Squares of differential operators for a position-dependent mass

(a) On the line, with p = −i d/dx, let H = (1/2)px²p + p² + 2x⁴ − 4x². Enclose E₀, the infimum of ⟨H⟩.
(b) As in (a), with H = px²p + p² + 2x⁴ − 4x².

Bounds are rounded outwards (lower ones down, upper ones up). Gaps and percentages come from the rounded numbers as printed.

(a) H is real, so take ψ real. Products are reduced by parts: ∫fψψ′ = −½∫f′ψ².

The squares
  2‖x²ψ − (17/16)ψ‖² = ⟨2x⁴ − (17/4)x² + 289/128⟩
  (1/2)‖xψ′‖² = ⟨(1/2)px²p⟩
  ‖ψ′ + (1/2)xψ‖² = ⟨p² + (1/4)x² − 1/2⟩
add up to ⟨H + 225/128⟩, so E₀ ≥ −225/128 > −1.7579.

Mixing xψ′ into the squares does better:
  2‖x²ψ + (1/2)xψ′ − (1/2)ψ‖² = ⟨(1/2)px²p + 2x⁴ − 5x² + 1⟩
  ‖ψ′ + xψ‖² = ⟨p² + x² − 1⟩
These add up to ⟨H⟩, so E₀ ≥ 0.

The state e^(−x²/2) has ⟨px²p⟩ = 3/4, ⟨p²⟩ = 1/2, ⟨x⁴⟩ = 3/4 and ⟨x²⟩ = 1/2, so E₀ ≤ 3/8 + 1/2 + 3/2 − 2 = 3/8 = 0.375.

The state (1 + x²)e^(−x²) has ⟨px²p⟩ = 35/36, ⟨p²⟩ = 5/9, ⟨x⁴⟩ = 91/144 and ⟨x²⟩ = 55/108, so E₀ ≤ 35/72 + 5/9 + 91/72 − 55/27 = 29/108 < 0.2686.

So 0.0000 ≤ E₀ ≤ 0.2686, a gap of 13% of the height above the least value of H's Weyl symbol (2.02). Numerically (uncertified) E₀ ≈ 0.26530. On the same scale the lower bounds −1.7579 and 0.0000 miss it by 100% and 13%, and the upper bounds 0.3750 and 0.2686 by 5.4% and 0.16%.

(b) The squares
  2‖x²ψ − (11/10)ψ‖² = ⟨2x⁴ − (22/5)x² + 121/50⟩
  ‖xψ′‖² = ⟨px²p⟩
  ‖ψ′ + (3/5)xψ‖² = ⟨p² + (9/25)x² − 3/5⟩
  (1/25)‖xψ‖² = ⟨(1/25)x²⟩
add up to ⟨H + 91/50⟩, so E₀ ≥ −91/50 = −1.82.

Mixing xψ′ into the squares does better:
  2‖x²ψ + (7/10)xψ′ − (1/5)ψ‖² = ⟨(49/50)px²p + 2x⁴ − 5x² + 9/25⟩
  (1/50)‖xψ′ − ψ‖² = ⟨(1/50)px²p + 1/25⟩
  ‖ψ′ + xψ‖² = ⟨p² + x² − 1⟩
These add up to ⟨H − 3/5⟩, so E₀ ≥ 3/5 = 0.6.

The state e^(−5x²/8) has ⟨px²p⟩ = 3/4, ⟨p²⟩ = 5/8, ⟨x⁴⟩ = 12/25 and ⟨x²⟩ = 2/5, so E₀ ≤ 3/4 + 5/8 + 24/25 − 8/5 = 147/200 = 0.735.

So 0.600 ≤ E₀ ≤ 0.735, a gap of 6.1% of the height above the least value of H's Weyl symbol (2.20). Numerically (uncertified) E₀ ≈ 0.7017. On the same scale the lower bounds −1.820 and 0.600 miss it by 115% and 4.6%, and the upper by 1.5%.